Spin-polarized electrons in the n = 0 Landau level at ν = 2/3 with finite-thickness Coulomb repulsion: bounds in the thermodynamic limit

Spin-polarized electrons are restricted to the n = 0 Landau level of the infinite plane, at filling ν = 2/3. In units of the magnetic length ℓ and e²/ℓ, the potential's Fourier transform is 2πf(q)/q with f = (8 + (9/2) q + (3/4) q²)/[8(1 + (1/2) q)³], the level's form factor is F(q) exp(−q²/4) with F = 1, and a uniform background cancels the q = 0 term. Bound e, the least energy per particle of a translation-invariant state.

Bounds are rounded outwards (lower ones down, upper ones up). Gaps come from the printed numbers.

A full level has the exchange energy −X, with X = ½∫ f F² exp(−q²/2) dq ≈ 0.38237 (rounded up), and uniform Hartree–Fock has e₀ = −νX ≈ −0.2549. Fourier components b_G of the local filling add Σ b_G² U(G)/(2ν), where U is the direct minus the exchange potential. These periodic states (the crystals are triangular), averaged over translations, bound e from above. Each shows its first shells with |b_G| > 0.002, with U at the unrounded G, and r collects the other shells and the rounding.
Stripes of wave number 1.4, G ≈ 1.40, 2.80, 5.60: e₀ + (3/4)·[2·0.276²·(−0.471) + 2·0.138²·(−0.346) + 2·0.069²·(−0.177) + r] ≤ −0.320, with r ≈ −0.001.
Hole crystal, G ≈ 1.56, 2.69, 3.11: e₀ + (3/4)·[6·0.182²·(−0.475) + 6·0.055²·(−0.358) + 6·0.029²·(−0.315) + r] ≤ −0.3318, with r ≈ −0.0001.
Two-hole bubbles, G ≈ 1.10, 1.90, 2.20: e₀ + (3/4)·[6·0.172²·(−0.407) + 6·0.013²·(−0.453) + 6·0.021²·(−0.418) + r] ≤ −0.319, with r ≈ −0.0126.
Three-hole bubbles, G ≈ 0.90, 1.56, 1.80: e₀ + (3/4)·[6·0.170²·(−0.289) + 6·0.006²·(−0.475) + 6·0.027²·(−0.463) + r] ≤ −0.304, with r ≈ −0.014.

The pair projector on relative angular momentum m has the Fourier transform 4π L_m(q²) exp(−q²/2), with Laguerre's L_m. A positive-definite interaction costs at least its Hartree energy less its self-energy, which for that projector is ν − (−1)^m per particle. Pairs with even m don't occur, so their energies can be changed freely, and the others can be lowered. So add any pair energies w_m with w_m ≤ 0 for odd m and P(q) = f F² + 2q Σ w_m L_m(q²) ≥ 0 for q ≥ 0. As hole pairs can't be negative, the number of pairs per particle at each odd m is also at least 2(2ν − 1)/ν = 1. Then e ≥ −X − (1/3) Σ_even w_m + (2/3) Σ_odd w_m.
With w₀, …, w₂ = −0.16, −0.03, 0, Σ w_m L_m(x) = −0.19 + 0.03 x, at x = q². An exact root count shows P ≥ 0, with a local minimum of 0.00051 at q ≈ 1.71. So e ≥ −0.38237 + (−1/3)·(−0.16) + (2/3)·(−0.03) ≥ −0.3491.
With w₀, …, w₄ = −0.185, −0.041, −0.007, 0, 0.001, Σ w_m L_m(x) = −0.232 + 0.051 x − 0.001 x²/2! − 0.004 x³/3! + 0.001 x⁴/4!, at x = q². An exact root count shows P ≥ 0, with local minima of 0.0018 at q ≈ 1.59 and 0.067 at q ≈ 3.06. So e ≥ −0.38237 + (−1/3)·(−0.191) + (2/3)·(−0.041) ≥ −0.3461.

The table gives the best such bound, with w_m to six places, as more m are used, so its rows are separate certificates that can beat the more coarsely rounded working above. It also describes the dual optimum (uncertified): the rings where P = 0, which carry all its structure factor, and its pairs per particle in each channel, which would be 4/3 without correlations.
m ≤ | e ≥ | gap | first rings, q | pairs, m = 1, 3, … | time
0 | −0.3824 | 66% | – | – | 90 ms
2 | −0.3490 | 22% | 1.73 | 1.00 | 0.2 s
4 | −0.3457 | 18% | 1.59, 3.08 | 1.00, 1.00 | 0.3 s
6 | −0.3457 | 18% | 1.59, 3.08 | 1.00, 1.00, 2.60 | 0.3 s
8 | −0.3457 | 18% | 1.59, 3.08 | 1.00, 1.00, 2.60, 1.23 | 0.1 s
12 | −0.3453 | 18% | 1.57, 2.63, 3.21 | 1.00, 1.07, 2.34, 1.12 | 0.4 s
20 | −0.3452 | 17% | 1.55, 2.25, 2.87 | 1.00, 1.10, 2.24, 1.23 | 0.3 s
32 | −0.3452 | 17% | 1.55, 2.14, 2.58 | 1.00, 1.10, 2.21, 1.25 | 1 s
So −0.3452 ≤ e ≤ −0.3318, with the lower bound from the row m ≤ 20, whose own certificate isn't printed. Gaps are shares of e₀ − (−0.3318) = 0.0769, and include the trial state's error.

Other fillings, with m ≤ 20:
ν | e ≥ | e ≤ | best state tried
1/6 | −0.2460 | −0.2360 | electron crystal
1/4 | −0.2823 | −0.2643 | electron crystal
1/3 | −0.3079 | −0.2813 | electron crystal
2/5 | −0.3232 | −0.2909 | electron crystal
1/2 | −0.3409 | −0.3024 | electron crystal